Ground-state bootstrap of three planar rotors with dipole-like coupling

The angles φⱼ have period 2π, and nⱼ = −i ∂/∂φⱼ has no cut-off. H = n₁² + n₂² + n₃² + V, with
  V = −9 cos(φ₁ + φ₂) − 9 cos(φ₁ + φ₃) − 3 cos(φ₁ − φ₃) − 3 cos(φ₁ − φ₂).
Bound the ground energy E₀ on both sides.

Bounds are rounded outwards (lower ones down, upper ones up). Gaps and growth factors come from the printed numbers.

The ground state is invariant under (φ₁, φ₂, φ₃) → (−φ₁, −φ₂, −φ₃), (φ₁, φ₂, φ₃) → (φ₁ + π, φ₂ + π, φ₃ + π) and (φ₂, φ₃) → (φ₃, φ₂). For an angle θ, write i[H, θ] = 2κm with [θ, m] = i, and V′ = i[m, V]. The stationarity of m sin tθ is the recursion 2κt⟨m cos tθ m⟩ = ⟨V′ sin tθ⟩ − ½κt³⟨cos tθ⟩. For instance, at t = 1:
  θ = φ₁ + φ₂: κ = 2, m = 0.5n₁ + 0.5n₂, V′ = 9 sin(φ₁ + φ₂) + 4.5 sin(φ₁ + φ₃) + 1.5 sin(φ₁ − φ₃)
    ⟨m cos θ m⟩ = (18 − 4⟨cos(φ₁ + φ₂)⟩ + 3⟨cos(φ₂ + φ₃)⟩ + 9⟨cos(φ₂ − φ₃)⟩ − 18⟨cos(2φ₁ + 2φ₂)⟩ − 9⟨cos(2φ₁ + φ₂ + φ₃)⟩ − 3⟨cos(2φ₁ + φ₂ − φ₃)⟩)/16
  θ = φ₁ − φ₃: κ = 2, m = 0.5n₁ − 0.5n₃, V′ = 4.5 sin(φ₁ + φ₂) + 3 sin(φ₁ − φ₃) + 1.5 sin(φ₁ − φ₂)
    ⟨m cos θ m⟩ = (6 − 4⟨cos(φ₁ − φ₃)⟩ + 9⟨cos(φ₂ + φ₃)⟩ + 3⟨cos(φ₂ − φ₃)⟩ − 9⟨cos(2φ₁ + φ₂ − φ₃)⟩ − 6⟨cos(2φ₁ − 2φ₃)⟩ − 3⟨cos(2φ₁ − φ₂ − φ₃)⟩)/16

For a real periodic F, H is the local energy ε = (H exp F)/exp F plus a positive form in the operators ∂ⱼ − ∂ⱼF. Take
  F = cos(φ₁ + φ₂) + cos(φ₁ + φ₃) + 0.6 cos(φ₁ − φ₃) + 0.6 cos(φ₁ − φ₂)
  ∂₁F = −sin(φ₁ + φ₂) − sin(φ₁ + φ₃) − 0.6 sin(φ₁ − φ₃) − 0.6 sin(φ₁ − φ₂)
  ∂₂F = −sin(φ₁ + φ₂) + 0.6 sin(φ₁ − φ₂)
  ∂₃F = −sin(φ₁ + φ₃) + 0.6 sin(φ₁ − φ₃)
  ε = −2.72 − 7 cos(φ₁ + φ₂) − 7 cos(φ₁ + φ₃) − 1.8 cos(φ₁ − φ₃) − 1.8 cos(φ₁ − φ₂) − 1.2 cos(φ₂ + φ₃) − 1.36 cos(φ₂ − φ₃) + cos(2φ₁ + 2φ₂) + cos(2φ₁ + φ₂ + φ₃) + 0.6 cos(2φ₁ + φ₂ − φ₃) + cos(2φ₁ + 2φ₃) + 0.36 cos(2φ₁ − 2φ₃) + 0.6 cos(2φ₁ − φ₂ + φ₃) + 0.36 cos(2φ₁ − φ₂ − φ₃) + 0.36 cos(2φ₁ − 2φ₂)
A sum of squares proves ε ≥ −18.2, so E₀ ≥ −18.2. With more harmonics,
  F = 1.08 cos(φ₁ + φ₂) + 1.08 cos(φ₁ + φ₃) + 0.55 cos(φ₁ − φ₃) + 0.55 cos(φ₁ − φ₂) + 0.29 cos(φ₂ + φ₃) + 0.35 cos(φ₂ − φ₃)
  ε = −3.1444 − 7.3775 cos(φ₁ + φ₂) − 7.3775 cos(φ₁ + φ₃) − 2.4057 cos(φ₁ − φ₃) − 2.4057 cos(φ₁ − φ₂) − 0.608 cos(φ₂ + φ₃) − 0.7689 cos(φ₂ − φ₃) + 1.1664 cos(2φ₁ + 2φ₂) + 1.1664 cos(2φ₁ + φ₂ + φ₃) + 0.594 cos(2φ₁ + φ₂ − φ₃) + 1.1664 cos(2φ₁ + 2φ₃) + 0.3025 cos(2φ₁ − 2φ₃) + 0.594 cos(2φ₁ − φ₂ + φ₃) + 0.3025 cos(2φ₁ − φ₂ − φ₃) + 0.3025 cos(2φ₁ − 2φ₂) + 0.3132 cos(φ₁ + 2φ₂ + φ₃) + 0.378 cos(φ₁ + 2φ₂ − φ₃) + 0.3132 cos(φ₁ + φ₂ + 2φ₃) + 0.1925 cos(φ₁ + φ₂ − 2φ₃) + 0.378 cos(φ₁ − φ₂ + 2φ₃) + 0.1595 cos(φ₁ − φ₂ − 2φ₃) + 0.1925 cos(φ₁ − 2φ₂ + φ₃) + 0.1595 cos(φ₁ − 2φ₂ − φ₃) + 0.0841 cos(2φ₂ + 2φ₃) + 0.1225 cos(2φ₂ − 2φ₃)
Now ε ≥ −16.76, so E₀ ≥ −16.76.

At level L, an operator O combines products of up to L of V's exponentials, and of up to L − 1 with one nⱼ. Every state has ⟨O†O⟩ ≥ 0, and the ground state is stationary and has ⟨O†[H, O]⟩ ≥ 0 too. The least and greatest ⟨H⟩ that they allow bound E₀, by exactly checked semidefinite duals. The gap is from the lower bound to the best trial energy, relative to the zero-point energy, E₀ − min V ≈ 7.79.

L | operators | lower, from ⟨O†O⟩ alone | lower | upper | gap | seconds
1 | 12 | −16.84 | −16.75 | none | 0.070 | 0.1
2 | 62 | −16.234 | −16.2153 | −14.22 | 8.9×10⁻⁴ | 2

Trial states give E₀ ≤ −16.01 (a product state) and E₀ ≤ −16.2084 (all |nⱼ| ≤ 9). With constraints left out at level 2:

restriction | lower | distance from the best trial energy grows by
no exponential multiplies an nⱼ | −16.305 | ×14
only multiples of one term's angle | −16.220 | ×1.7
no product of two exponentials | −16.255 | ×6.8
no new operator uses φ₁ + φ₂ or φ₁ + φ₃ | −16.40 | ×28
no new operator uses φ₁ − φ₃ or φ₁ − φ₂ | −16.36 | ×22

The constraints bound other means too. The last two columns are uncertified.

mean of | certified at level 2, with ⟨H⟩ ≤ the trial energy | an optimum of ⟨O†O⟩ ≥ 0 at level 1 | product state
cos(φ₁ − φ₂) | [0.7745, 0.7788] | 0.78 | 0.83
cos(φ₁ + φ₂) | [0.8461, 0.8473] | 0.85 | 0.83
n₁² | [1.525, 1.540] | 1.28 | 1.57
n₁n₂ | [0.2515, 0.2605] | 0.21 | 0 within 10⁻⁴
n₃² | [1.077, 1.090] | 0.91 | 1.11

The harmonic approximation min V + ½Σω, with min V ≈ −24 and ω ≈ 3.90, 4.90, 7.54, gives −15.83, which is provably too high.